Borromean windows of AAABC and its parts, in Morse wells

Particles move in the three-dimensional continuum at zero total momentum, with H = Σkᵢpᵢ² + gΣxᵢⱼ v(rᵢⱼ), p = −i∇ and v(r) = 3 exp(−2r) − exp(−r). Here k = ħ²/2m is 1 for A, 1 for B and 1/10 for C, and x is 1 for AA, 1 for AB, 0.55 for AC and 0.44 for BC. Like particles are bosons. For AAA, AAB, AAC, ABC, AAAB, AAAC, AABC and AAABC, numbered as written, bound the critical g above which H has negative spectrum. Which can be bound while none of their parts is?

Bounds are rounded outwards (lower ones down, upper ones up), which can only narrow a proved window. The table's ratios come from the printed bounds, and are also rounded outwards.

Counting nodes at zero energy shows that p² + gv first binds at g₀ ∈ [3.1332, 3.1333]. So a pair binds at g₀(kᵢ + kⱼ)/x, which is in [6.266, 6.267] for AA, [6.266, 6.267] for AB, [6.266, 6.267] for AC and [7.833, 7.834] for BC.
If the kinetic energy T is at least Σaᵢⱼpᵢⱼ², with each pᵢⱼ conjugate to rᵢⱼ, then H ≥ 0 for g ≤ g₀ min(a/x). The naive shares (kᵢ + kⱼ)/(number of bodies − 1) drop each pair's overall motion, and Hall and Post's (kᵢ + kⱼ)(mᵢ + mⱼ)/Σm do not. Better still, take a simplex with squared edges Dᵢⱼ, put (Dⱼₗ − Dᵢₗ)/2Dᵢⱼ of each spectator's pₗ into pᵢⱼ, match T whenever pᵢ = −pⱼ and the rest vanish, and tune D until a is nearly proportional to x. Shares and their equations are exact rationals, used unrounded, and decimals of a/x are rounded down. In the other direction, a trial state has negative energy above g = ⟨T⟩/⟨−Σxv⟩.

AAA. For AA, the naive a/x = 1 gives 3.133, and Hall and Post's 4/3 gives 4.177.

AAB. For AA and AB, the naive a/x = (1, 1) gives 3.133, and Hall and Post's (4/3, 4/3) gives 4.177. Edges D₁₂ = 1 and D₁₃ = 1 give p₁₂ = (p₁ − p₂)/2 and p₁₃ = (p₁ − p₃)/2. Matching needs
a₁₂ + (1/2) a₁₃ = 2
(1/4) a₁₂ + (5/4) a₁₃ = 2
so T = (4/3) p₁₂² + (4/3) (p₁₃² + p₂₃²). Now a/x ≥ (4/3, 4/3), and nothing binds up to 4.177.

AAC. For AA and AC, the naive a/x = (1, 1) gives 3.133, and Hall and Post's (1/3, 11/6) gives only 1.044. Edges D₁₂ = 38 and D₁₃ = 27 give p₁₂ = (p₁ − p₂)/2 and p₁₃ = (p₁ − p₃)/2 − (11/54)p₂. Matching needs
a₁₂ + 0.9904 a₁₃ ≈ 2
(1/4) a₁₂ + 1.0878 a₁₃ ≈ 1.1
so T ≈ 1.293 p₁₂² + 0.7141 (p₁₃² + p₂₃²). Now a/x ≥ (1.292, 1.298), and nothing binds up to 4.048.

ABC. For AB, AC and BC, the naive a/x = (1, 1, 5/4) gives 3.133, and Hall and Post's (1/3, 11/6, 55/24) gives only 1.044. Edges D₁₂ = 59, D₁₃ = 41 and D₂₃ = 46 give p₁₂ = (p₁ − p₂)/2 + (5/118)p₃, p₁₃ = (p₁ − p₃)/2 − (13/82)p₂ and p₂₃ = (p₂ − p₃)/2 − (9/46)p₁. Matching needs
a₁₂ + 0.4337 a₁₃ + 0.4839 a₂₃ ≈ 2
0.2094 a₁₂ + a₁₃ + 0.0926 a₂₃ ≈ 1.1
0.2942 a₁₂ + 0.1166 a₁₃ + a₂₃ ≈ 1.1
so T ≈ 1.379 p₁₂² + 0.7550 p₁₃² + 0.6063 p₂₃². Now a/x ≥ (1.379, 1.372, 1.377), and nothing binds up to 4.298.

AAAB. For AA and AB, the naive a/x = (2/3, 2/3) gives 2.088, and Hall and Post's (1, 1) gives 3.133. Edges D₁₂ = 1 and D₁₄ = 1 give p₁₂ = (p₁ − p₂)/2 and p₁₄ = (p₁ − p₄)/2. Matching needs
(3/2) a₁₂ + (1/2) a₁₄ = 2
(1/2) a₁₂ + (3/2) a₁₄ = 2
so T = (p₁₂² + p₁₃² + p₂₃²) + (p₁₄² + p₂₄² + p₃₄²). Now a/x ≥ (1, 1), and nothing binds up to 3.133.

AAAC. For AA and AC, the naive a/x = (2/3, 2/3) gives 2.088, and Hall and Post's (4/13, 22/13) gives only 0.964. Edges D₁₂ = 23 and D₁₄ = 16 give p₁₂ = (p₁ − p₂)/2 and p₁₄ = (p₁ − p₄)/2 − (7/32)(p₂ + p₃). Matching needs
(3/2) a₁₂ + 1.0332 a₁₄ ≈ 2
(1/2) a₁₂ + 1.1582 a₁₄ ≈ 1.1
so T = 0.96656 (p₁₂² + p₁₃² + p₂₃²) + 0.53248 (p₁₄² + p₂₄² + p₃₄²). Now a/x ≥ (0.9665, 0.9681), and nothing binds up to 3.028.

AABC. For AA, AB, AC and BC, the naive a/x = (2/3, 2/3, 2/3, 5/6) gives 2.088, and Hall and Post's (4/13, 4/13, 22/13, 55/26) gives only 0.964. Edges D₁₂ = 96, D₁₃ = 100, D₁₄ = 68 and D₃₄ = 74 give p₁₂ = (p₁ − p₂)/2, p₁₃ = (p₁ − p₃)/2 + (1/50)p₂ + (3/100)p₄, p₁₄ = (p₁ − p₄)/2 − (7/34)p₂ − (13/68)p₃ and p₃₄ = (p₃ − p₄)/2 − (8/37)(p₁ + p₂). Matching needs
a₁₂ + 0.4608 a₁₃ + 0.9965 a₁₄ ≈ 2
(1/4) a₁₂ + 1.2704 a₁₃ + 0.4779 a₁₄ + 0.5130 a₃₄ ≈ 2
(1/4) a₁₂ + 0.221 a₁₃ + 1.0865 a₁₄ + 0.0805 a₃₄ ≈ 1.1
0.5618 a₁₃ + 0.1907 a₁₄ + a₃₄ ≈ 1.1
so T ≈ 0.9940 p₁₂² + 0.9964 (p₁₃² + p₂₃²) + 0.5487 (p₁₄² + p₂₄²) + 0.4356 p₃₄². Now a/x ≥ (0.9940, 0.9963, 0.9977, 0.9899), and nothing binds up to 3.101.

AAABC. For AA, AB, AC and BC, the naive a/x = (1/2, 1/2, 1/2, 5/8) gives 1.566, and Hall and Post's (2/7, 2/7, 11/7, 55/28) gives only 0.895. Edges D₁₂ = 72, D₁₄ = 74, D₁₅ = 50 and D₄₅ = 53 give p₁₂ = (p₁ − p₂)/2, p₁₄ = (p₁ − p₄)/2 + (1/74)(p₂ + p₃) + (3/148)p₅, p₁₅ = (p₁ − p₅)/2 − (11/50)(p₂ + p₃) − (21/100)p₄ and p₄₅ = (p₄ − p₅)/2 − (12/53)(p₁ + p₂ + p₃). Matching needs
(3/2) a₁₂ + 0.4733 a₁₄ + 1.0368 a₁₅ ≈ 2
(1/2) a₁₂ + 1.5274 a₁₄ + 0.5043 a₁₅ + 0.5277 a₄₅ ≈ 2
(1/2) a₁₂ + 0.2302 a₁₄ + 1.1568 a₁₅ + 0.0748 a₄₅ ≈ 1.1
0.8120 a₁₄ + 0.2523 a₁₅ + a₄₅ ≈ 1.1
so T ≈ 0.7864 (p₁₂² + p₁₃² + p₂₃²) + 0.7883 (p₁₄² + p₂₄² + p₃₄²) + 0.4314 (p₁₅² + p₂₅² + p₃₅²) + 0.3510 p₄₅². Now a/x ≥ (0.7864, 0.7882, 0.7843, 0.7978), and nothing binds up to 2.457.

Sums of correlated Gaussians (their number and time in brackets) give upper bounds. The last column is the critical g relative to the g at which one of the cluster's pairs first binds, so it is at most 1.
cluster | critical g ≥ | ≤, small basis | ≤, large basis | ratio
AAA | 4.177 | 5.033 (8, 0.3 s) | 5.002 (32, 5.7 s) | [0.666, 0.799]
AAB | 4.177 | 5.092 (8, 0.2 s) | 5.004 (32, 1.7 s) | [0.666, 0.799]
AAC | 4.048 | 4.941 (8, 0.2 s) | 4.884 (32, 1.8 s) | [0.645, 0.780]
ABC | 4.298 | 5.323 (8, 0.1 s) | 5.178 (32, 0.8 s) | [0.685, 0.827]
AAAB | 3.133 | 4.083 (6, 0.5 s) | 3.996 (28, 5.4 s) | [0.499, 0.638]
AAAC | 3.028 | 3.961 (6, 0.3 s) | 3.876 (28, 6.5 s) | [0.483, 0.619]
AABC | 3.101 | 4.061 (10, 0.4 s) | 3.988 (48, 6.6 s) | [0.494, 0.637]
AAABC | 2.457 | 3.335 (6, 0.4 s) | 3.258 (28, 18 s) | [0.392, 0.520]
AAA is bound with no bound part for 5.002 < g ≤ 6.266. AAB is bound with no bound part for 5.004 < g ≤ 6.266. AAC is bound with no bound part for 4.884 < g ≤ 6.266. ABC is bound with no bound part for 5.178 < g ≤ 6.266. AAAB is bound with no bound part for 3.996 < g ≤ 4.177. AAAC is bound with no bound part for 3.876 < g ≤ 4.048. AABC is bound with no bound part for 3.988 < g ≤ 4.048. AAABC has negative spectrum before any pair does, but AAAC is only excluded up to 3.028, so which of them binds first is undecided.